C–H stretches of O-methyl thioformate with 2 quanta

In O-methyl thioformate (SMILES COC=S), with the dihedral S–C–O–C near 180°, take 3 C–H bonds that share their C atom, namely those of the CH₃ group, and no other motion. With Δrᵢ a bond's extension and Morse parameters a = (1.92, 1.95, 1.95) Å⁻¹, let xᵢ = aᵢΔrᵢ ∈ ℝ, pᵢ = −i∂/∂xᵢ and yᵢ = 1 − exp(−xᵢ). Masses, angles and B3LYP/def2-SVP force constants, rounded, give in cm⁻¹

H = 66.8p₁² + 68.9(p₂² + p₃²) − 3.46(p₁p₂ + p₁p₃) − 3.58p₂p₃ + 37400y₁² + 34600(y₂² + y₃²) + 330(y₁y₂ + y₁y₃) + 350y₂y₃.

With eigenvalues E₀ ≤ E₁ ≤ … counted by multiplicity, enclose the cluster E₄ to E₉, in which the bonds share 2 quanta. All claims are about this model, not about experiment.

Bounds, including derived ones and the highest Ritz value, are rounded outwards (lower ones down, upper ones up), and the fraction paid for each cross term is rounded up. Percentages come from the printed numbers.

Uncoupled, the Morse levels are 3161.215(v + ½) − 66.8(v + ½)² for bond 1 and 3088.003(v + ½) − 68.9(v + ½)² for bonds 2, 3. In products of those states the cluster's diagonal energies are 10540.8 for |200⟩; 10597.7 for |110⟩, |101⟩; 10381.9 for |020⟩, |002⟩; 10520.4 for |011⟩. Moving one quantum gives elements such as ⟨200|H|110⟩ = −41.7, ⟨110|H|101⟩ = −30.1, ⟨110|H|011⟩ = −30.5 and ⟨020|H|011⟩ = −41.1; for harmonic bonds 1 and 2 with a single quantum it would be −1.73·23.03 + 165/23.03 = −32.7, where 23.03 is the geometric mean of √(37400/66.8) and √(34600/68.9). The eigenvalues of this block are the usual local-mode estimate, and are not bounds.

To count levels, pay for each cross term out of its two squares (2|ab| ≤ a² + b²). That leaves 0.948 of the pᵢ² terms and (0.99, 0.989, 0.989) of the yᵢ² terms, so H is at least a sum of Morse oscillators with levels 3062.498(v + ½) − 63.3264(v + ½)² for bond 1 and 2990.060(v + ½) − 65.3172(v + ½)² for bonds 2, 3. It gives E₄ ≥ 10061, which is 281 too low. But it has just 10 states with at most 2 quanta, and the lowest of the others, |003⟩, proves E₁₀ ≥ 12659.1.

That is 2024 above the highest Ritz value in those 10 products, 10634.72, so Temple's inequality, with that Ritz vector's variance, gives E₉ ≥ 10629.11. For the other levels it would divide by spacings inside the cluster. Lehmann's method needs only the outer gap: if (H − λ)(H − 12659.1) is negative on a j-dimensional space, then E_(10−j) > λ. The table gives the distance between Lehmann's and Ritz's bounds before rounding, for three levels and for the widest in the cluster, which is also given relative to the cluster's spread of 291.

quanta in the basis | functions | E₀ | E₄ | E₉ | widest | widest/spread | time
≤ 2 | 10 | 0.072 | 8.8 | 5.6 | 9.0 | 3.1% | 50 ms
≤ 4 | 35 | 0.00062 | 1.3 | 0.71 | 1.3 | 0.45% | 60 ms
≤ 6 | 84 | 1.1×10⁻⁵ | 0.017 | 0.012 | 0.017 | 0.0058% | 100 ms
≤ 8 | 165 | 5.9×10⁻⁷ | 0.00049 | 0.00032 | 0.00050 | 0.00017% | 400 ms

The best enclosures are 4616.88192 ≤ E₀ ≤ 4616.88193 and the following. The last column is the Ritz state's weight on products with all quanta in one bond, uncertified.

level | enclosure | block's eigenvalue | which is | weight
E₄ | [10341.5313, 10341.5319] | 10344.82 | too high | 0.80
E₅ | [10373.7031, 10373.7037] | 10376.31 | too high | 0.97
E₆ | [10493.7049, 10493.7055] | 10496.75 | too high | 0.64
E₇ | [10538.7385, 10538.7390] | 10540.81 | too high | 0.26
E₈ | [10625.0897, 10625.0902] | 10626.86 | too high | 0.30
E₉ | [10632.7715, 10632.7719] | 10634.71 | too high | 0.03

The same calculation encloses the lower clusters. The lowest 3 levels of a cluster span [138.91, 138.92] with 1 quantum and [152.17, 152.18] with 2. So for these C–H bonds the span provably grows from 1 to 2 quanta.

Gaps and ratios use the printed bounds unless stated. Intermediate decimals and uncertified values are each rounded from full precision.